An electron in a nanocrystal of cubic symmetry with 44 facets

In nm, the crystal is cut out by x + y ≤ 5, x + y + z ≤ 6 and 3x + y + z ≤ 12, with their images under every permutation and sign change of x, y and z. Bound the lowest eigenvalue λ of the continuum −∇² with hard walls, and the confinement energy 38.1λ/m meV for an effective mass of m = 0.13 electron masses.

Bounds are rounded outwards (lower ones down, upper ones up). Gaps, percentages and energies in meV come from the printed bounds.

facet | copies | corners | area | distance from (0, 0, 0) | copies×area/distance
x + y = 5 | 12 | (3, 2, −1), (2, 3, −1), (3/2, 7/2, 0), (2, 3, 1), (3, 2, 1), (7/2, 3/2, 0) | 3√2 | 5√2/2 | 72/5
x + y + z = 6 | 8 | (3, 2, 1), (2, 3, 1), (1, 3, 2), (1, 2, 3), (2, 1, 3), (3, 1, 2) | 3√3 | 2√3 | 12
3x + y + z = 12 | 24 | (4, 0, 0), (7/2, 3/2, 0), (3, 2, 1), (3, 1, 2), (7/2, 0, 3/2) | √11 | 12√11/11 | 22

The volume is 60 + 48 + 96 = 204, and a ball of that volume has a lower level (Faber–Krahn), so λ ≥ 0.7400. A trial state that is constant on scaled copies of the surface gives λ ≤ π²Σ(area/distance)/(3×volume) ≈ π²×48.400/(3×204.00), at most 0.7806.

The section at height z or −z has the area S = 44 − 4z − 2z²/3 for 0 ≤ z ≤ 1, 48 − 8z − 2z²/3 for 1 ≤ z ≤ 3/2, 36 + 8z − 6z² for 3/2 ≤ z ≤ 2, 68 − 24z + 2z² for 2 ≤ z ≤ 3, 92 − 32z + 2z² for 3 ≤ z ≤ 7/2 and 288 − 144z + 18z² for 7/2 ≤ z ≤ 4. By Faber–Krahn in the plane it costs at least V = (2.4048255…)²π/S, so the lowest level of −f″ + Vf is a lower bound. With each slab's least V, integrate −f″ + Vf = 0.672f downwards from f(4) = 0:

down to z | largest S | V ≥ | −f′/f
3.75 | 1.125 | 16.1 | 5.21
3.5 | 4.500 | 4.03 | 2.70
3.25 | 9.125 | 1.99 | 1.82
3 | 14.00 | 1.29 | 1.36
2.75 | 17.13 | 1.06 | 1.09
2.5 | 20.50 | 0.886 | 0.900
2.25 | 24.125 | 0.753 | 0.751
2 | 28.00 | 0.648 | 0.627
1.75 | 31.63 | 0.574 | 0.521
1.5 | 34.50 | 0.526 | 0.428
1.25 | 36.96 | 0.491 | 0.346
1 | 39.33 | 0.461 | 0.269
0.75 | 40.63 | 0.447 | 0.199
0.5 | 41.83 | 0.434 | 0.133
0.25 | 42.96 | 0.422 | 0.068
0 | 44.00 | 0.412 | 0.0024

With no node and f still growing at the middle, λ ≥ 0.672. Among states even under x → −x, y → −y and z → −z, Liu's Crouzeix–Raviart bound (11124 faces) puts the first two levels above 0.713 and 2.12. Given the second, Lehmann–Goerisch turns each Ritz upper bound into a lower one, here with polynomials on 132 tetrahedra:

degree | functions | lower | upper | gap/upper | time
2 | 175 | 0.742 | 0.755 | 1.7% | 30 ms
3 | 588 | 0.7460 | 0.7472 | 0.16% | 90 ms
4 | 1394 | 0.74640 | 0.74669 | 0.039% | 0.2 s
6 | 4713 | 0.746513 | 0.746562 | 0.0066% | 0.8 s

With 0.746513 ≤ λ ≤ 0.746562, the energy is 218.785 to 218.801 meV, of which Faber–Krahn proves 99.1% and the slices 90%. The lowest level that is odd under x → −x lies in [1.52541, 1.52620], by the same method, so it is 228.26 to 228.51 meV higher.